First stop band for sound in a laminate of four layers

Longitudinal waves cross an infinite laminate of period 1, obeying −(p u′)′ = λ w u with λ = (2πν)². Its layers have thicknesses d = 0.2, 0.4, 0.1 and 0.3, moduli p = 50, 50, 4 and 20, and densities w = 3, 12, 3 and 12. Bound the frequencies ν₁ and ν₂ at the edges of the first gap.

Bounds are rounded outwards (lower ones down, upper ones up). Percentages come from the printed numbers, and those after “at least” are rounded down.

The edges are the two lowest antiperiodic eigenvalues λⱼ = 1/xⱼ, and by Hadamard's theorem the period's transfer matrix has (2 + tr T)/4 = Π(1 − λxⱼ). A layer with r = d/p, m = wd and φ² = λrm multiplies (u, pu′) by [[cos φ, r sin φ/φ], [−λm sin φ/φ, cos φ]]. The running product T is a power series with exact rational coefficients, shown here cut short and rounded:

through layer | r | m | T₁₁ | T₁₂ | T₂₁ | T₂₂
1 | 0.004 | 0.6 | 1 − 0.0012λ + 2.4000×10⁻⁷λ² | 0.004 − 0.0000016λ | −0.6λ + 0.00024λ² | 1 − 0.0012λ + 2.4000×10⁻⁷λ²
2 | 0.008 | 4.8 | 1 − 0.0252λ + 0.00011736λ² | 0.012 − 0.0001392λ | −5.4λ + 0.04824λ² | 1 − 0.0396λ + 0.00021528λ²
3 | 0.025 | 0.3 | 1 − 0.16395λ + 0.0015890λ² | 0.037 − 0.0012055λ | −5.7λ + 0.076425λ² | 1 − 0.04695λ + 0.00041238λ²
4 | 0.015 | 3.6 | 1 − 0.27645λ + 0.0080530λ² | 0.052 − 0.0030437λ | −9.3λ + 0.852945λ² | 1 − 0.20715λ + 0.0073400λ²

The full, unrounded product has
(2 + tr T)/4 ≈ 1 − 0.1209 λ + 0.0038482331 λ² − 4.3790121×10⁻⁵ λ³ + 2.5700673×10⁻⁷ λ⁴ − 9.2300189×10⁻¹⁰ λ⁵ + …

The xⱼ are the Green's operator's eigenvalues, all positive, and Newton's identities give its traces sₙ = Σ xⱼⁿ:
s₁ = Σr Σm/4 = 0.052×9.3/4 = 0.1209
s₂ ≈ 0.1209 s₁ − 0.0038482331 × 2 ≈ 0.0069203438
s₃ ≈ 0.1209 s₂ − 0.0038482331 s₁ + 4.3790121×10⁻⁵ × 3 ≈ 0.00050278855
s₄ ≈ 0.1209 s₃ − 0.0038482331 s₂ + 4.3790121×10⁻⁵ s₁ − 2.5700673×10⁻⁷ × 4 ≈ 3.8422238×10⁻⁵
s₅ ≈ 0.1209 s₄ − 0.0038482331 s₃ + 4.3790121×10⁻⁵ s₂ − 2.5700673×10⁻⁷ s₁ + 9.2300189×10⁻¹⁰ × 5 ≈ 2.9869866×10⁻⁶

Since x₁ ≤ s₁, ν₁ ≥ 0.457 (Lyapunov, Krein). The ratio sₙ/sₙ₋₁ bounds x₁ from below, being a weighted mean of the xⱼ. Likewise the roots of (s₃ − xs₂)(s₅ − xs₄) = (s₄ − xs₃)² are Ritz values, and bound x₁ and x₂ from below. From these s₂ to s₅, x² − 0.1032702x + 0.001950892 ≈ 0, so x₁ ≥ 0.078380 and x₂ ≥ 0.0248. Each leaves less of s₅ for the other: x₁⁵ + x₂⁵ ≤ s₅, with x₂ ≤ x₁, gives x₁ ≤ 0.078483 and x₂ ≤ 0.0311. The exact traces confirm all four. Without rounding, in terms of ν = 1/(2π√x), and ending at other traces, against a true gap of about 0.39994 (uncertified, from the roots of 2 + tr T):

last trace | ν₁ | ν₂ | share of the gap proved
1 | ≥ 0.457 | ≥ 0.647 | none
2 | [0.551, 0.666] | ≥ 0.656 | none
3 | [0.564, 0.591] | ≥ 0.717 | 31.5%
4 | [0.5672, 0.5727] | [0.786, 1.388] | 53.3%
5 | [0.56811, 0.56849] | [0.903, 1.009] | 83.6%
6 | [0.568202, 0.568222] | [0.955, 0.974] | 96.7%
7 | [0.5682071, 0.5682082] | [0.9660, 0.9690] | 99.5%
8 | [0.5682074, 0.5682075] | [0.96781, 0.96829] | 99.9%
9 | [0.5682074, 0.5682075] | [0.968095, 0.968172] | 99.99%

Nine traces take 24 ms and forbid 0.5682075 < ν < 0.968095, a band 52% as wide as its central frequency. By their upper bounds, the two edges supply at least 64% and 22% of s₁, and 96% and 3.9% of s₃. The travel time is Σ√(rm) ≈ 0.0490 + 0.196 + 0.0866 + 0.232, so Bragg's condition gives ν ≈ 0.887, inside the gap.